A ground-state bootstrap for a spin-½ chain with XYY, XZ, YY and Z terms

Each site n ∈ ℤ has a spin ½, with Pauli matrices Xₙ, Yₙ, Zₙ, and

H = Σₙ [−XₙYₙ₊₁Yₙ₊₂ + 2 XₙZₙ₊₁ + YₙYₙ₊₁ − 0.5 Zₙ].

Without a trial state, bound ⟨Zₙ⟩ and the energy per site, e, in every translation-invariant ground state.

Bounds are rounded outwards (lower ones down, upper ones up). Widths and percentages come from the printed bounds.

A ground state is stationary and no local operator A can lower its energy, so ⟨[H, A]⟩ = 0 and ⟨A†[H, A]⟩ ≥ 0. Here

[H, Xₙ] = 2i(−0.5Yₙ + 2Xₙ₋₁Yₙ − Yₙ₋₁Zₙ − ZₙYₙ₊₁ + Xₙ₋₂Yₙ₋₁Zₙ + Xₙ₋₁ZₙYₙ₊₁),
[H, Yₙ] = 2i(0.5Xₙ − 2Xₙ₋₁Xₙ + 2ZₙZₙ₊₁ − ZₙYₙ₊₁Yₙ₊₂),
[H, Zₙ] = 2i(Yₙ₋₁Xₙ + XₙYₙ₊₁ − 2YₙZₙ₊₁ − Xₙ₋₂Yₙ₋₁Xₙ − Xₙ₋₁XₙYₙ₊₁ + YₙYₙ₊₁Yₙ₊₂).

A semidefinite program over locally translation-invariant density matrices on four spins gives only ⟨Zₙ⟩ ≥ −1. Each line adds one equation, or the real part of one inequality, rescaled and with its strings translated to the origin. It was picked for its gain and brevity, from up to 12 violated ones tried at that step. Its value at the previous optimum and the program's new bound follow.
- A = X₂ + iY₂ − 2X₁X₂: ⟨6X₁ + 13Z₁ − 24X₁Z₂ − 14Y₁Y₂ + 15X₁Y₂Y₃⟩ ≥ 9 (was −13.00), and now ⟨Zₙ⟩ ≥ −0.717.
- A = Y₂ + iX₁X₂ + 2iZ₁X₂: ⟨11Z₁ + 8X₁X₂ − 16X₁Z₂ − 20Y₁Y₂ − 8Z₁Z₂ + 14X₁Y₂Y₃ + 4Z₁Y₂Y₃⟩ ≥ 8 (was 0.73), and now ⟨Zₙ⟩ ≥ −0.627.
- A = Y₁Z₂: ⟨2X₁ + 4Z₁ + X₁Z₂ − 2X₁X₃ − 4X₁X₂Z₃ + 2Y₁X₂Y₃ − 4Y₁Y₂Z₃ + 2Y₁Y₂Y₃Y₄⟩ = 0 (was −2.73), and now ⟨Zₙ⟩ ≥ −0.562.
- A = Y₁X₂: ⟨2Z₁ − X₁X₂ + Y₁Y₂ − 2X₁Z₃ + 4X₁X₂X₃ + 2Y₁Z₂Y₃⟩ = 0 (was −1.30), and now ⟨Zₙ⟩ ≥ −0.538.

Starting afresh from ⟨Zₙ⟩ ≤ 1:
- A = Y₁: ⟨X₁ − 4X₁X₂ + 4Z₁Z₂ − 2Z₁Y₂Y₃⟩ = 0 (was 4.00), and now ⟨Zₙ⟩ ≤ 0.769.
- A = Y₁X₂: ⟨2Z₁ − X₁X₂ + Y₁Y₂ − 2X₁Z₃ + 4X₁X₂X₃ + 2Y₁Z₂Y₃⟩ = 0 (was 1.74), and now ⟨Zₙ⟩ ≤ 0.745.
- A = Y₁Z₂X₃: ⟨2X₁X₂ + 4Z₁X₃ + X₁Z₂X₃ − Y₁Z₂Y₃ − 2Z₁X₂Z₃ − 2X₁X₃X₄ − 4X₁X₂Z₃X₄ − 2Y₁Z₂Z₃Y₄⟩ = 0 (was 2.31), and now ⟨Zₙ⟩ ≤ 0.706.
- A = Y₁X₂X₃: ⟨2Z₁X₂ − 4Y₁Y₃ − X₁X₂X₃ + Y₁X₂Y₃ + Y₁Y₂X₃ − 2Z₁Z₂Z₃ − 2X₁Z₃X₄ − 2Y₁Z₃Y₄ + 4X₁X₂X₃X₄ + 2Y₁X₂Z₃Y₄⟩ = 0 (was −0.81), and now ⟨Zₙ⟩ ≤ 0.701.

Starting afresh from e ≤ 2.287:
- A = X₂ − iX₁Y₂: ⟨2X₁ + 3Z₁ − 16X₁Z₂ − 8Y₁Y₂ − 4Z₁X₂ + 10X₁Y₂Y₃ + 4X₁Z₂X₃⟩ ≥ 8 (was −23.55), and now e ≤ −0.418.
- A = X₁ + 2iY₁ + 2Z₁Z₂: ⟨12X₁ + 13Z₁ − 70X₁Z₂ − 20Y₁Y₂ + 4X₁X₃ + 8X₁X₂Z₃ + 28X₁Y₂Y₃ + 4Y₁X₂Y₃ − 8Y₁Y₂Z₃ + 4Y₁Y₂Y₃Y₄⟩ ≥ 36 (was 7.10), and now e ≤ −0.591.
- A = Y₁X₂ − 2iZ₁X₂ + Z₁Y₂: ⟨2X₁ − 7Z₁ + 4X₁Z₂ + 24Y₁Y₂ − 4Z₁X₂ − 10X₁Y₂Y₃ + 4X₁Z₂X₃ − 8Y₁Y₂Z₃ + 8X₁Y₂Y₃Z₄⟩ ≤ −4 (was 11.31), and now e ≤ −0.759.

The state may be averaged over complex conjugation and over the Pauli strings that commute with H, which settles many equations. With the remaining ones that fit the window (for single strings A within it), and the inequalities of all A on k adjacent spins, the bounds are as follows. Widths are those of e, relative to the estimate |e| ≈ 1.8652 from the trial state below.

spins | k | equations | ⟨Zₙ⟩ | e | width / |e| | time
3 | 1 | 2 | −0.722 to 0.747 | −2.127 to 0.130 | 121% | 0.08 s
4 | 2 | 8 | −0.418 to 0.679 | −2.082 to −1.117 | 52% | 0.1 s
5 | 3 | 32 | −0.034 to 0.388 | −1.9313 to −1.558 | 20% | 1 s
6 | 3 | 129 | −0.010 to 0.347 | −1.908 to −1.586 | 17% | 25 s

A matrix-product state of bond dimension 32 has ⟨Zₙ⟩ = 0.0782 and proves e ≤ −1.8652. On five spins:

conditions | ⟨Zₙ⟩
equations only | −0.495 to 0.654
equations, k = 1 | −0.482 to 0.654
equations, k = 2 | −0.365 to 0.645
equations, k = 3 | −0.034 to 0.388
e ≤ −1.8652 only | −0.157 to 0.279
equations, k = 3, e ≤ −1.8652 | −0.012 to 0.178

On five spins positivity alone gives e ≥ −1.9456, and commutators raise that to −1.9313, closing about 18% of its gap to −1.8652. Without a trial state, the best bounds are −0.010 ≤ ⟨Zₙ⟩ ≤ 0.347 and −1.908 ≤ e ≤ −1.586. They come from the first table's row for six spins. The programs' certificates are not printed.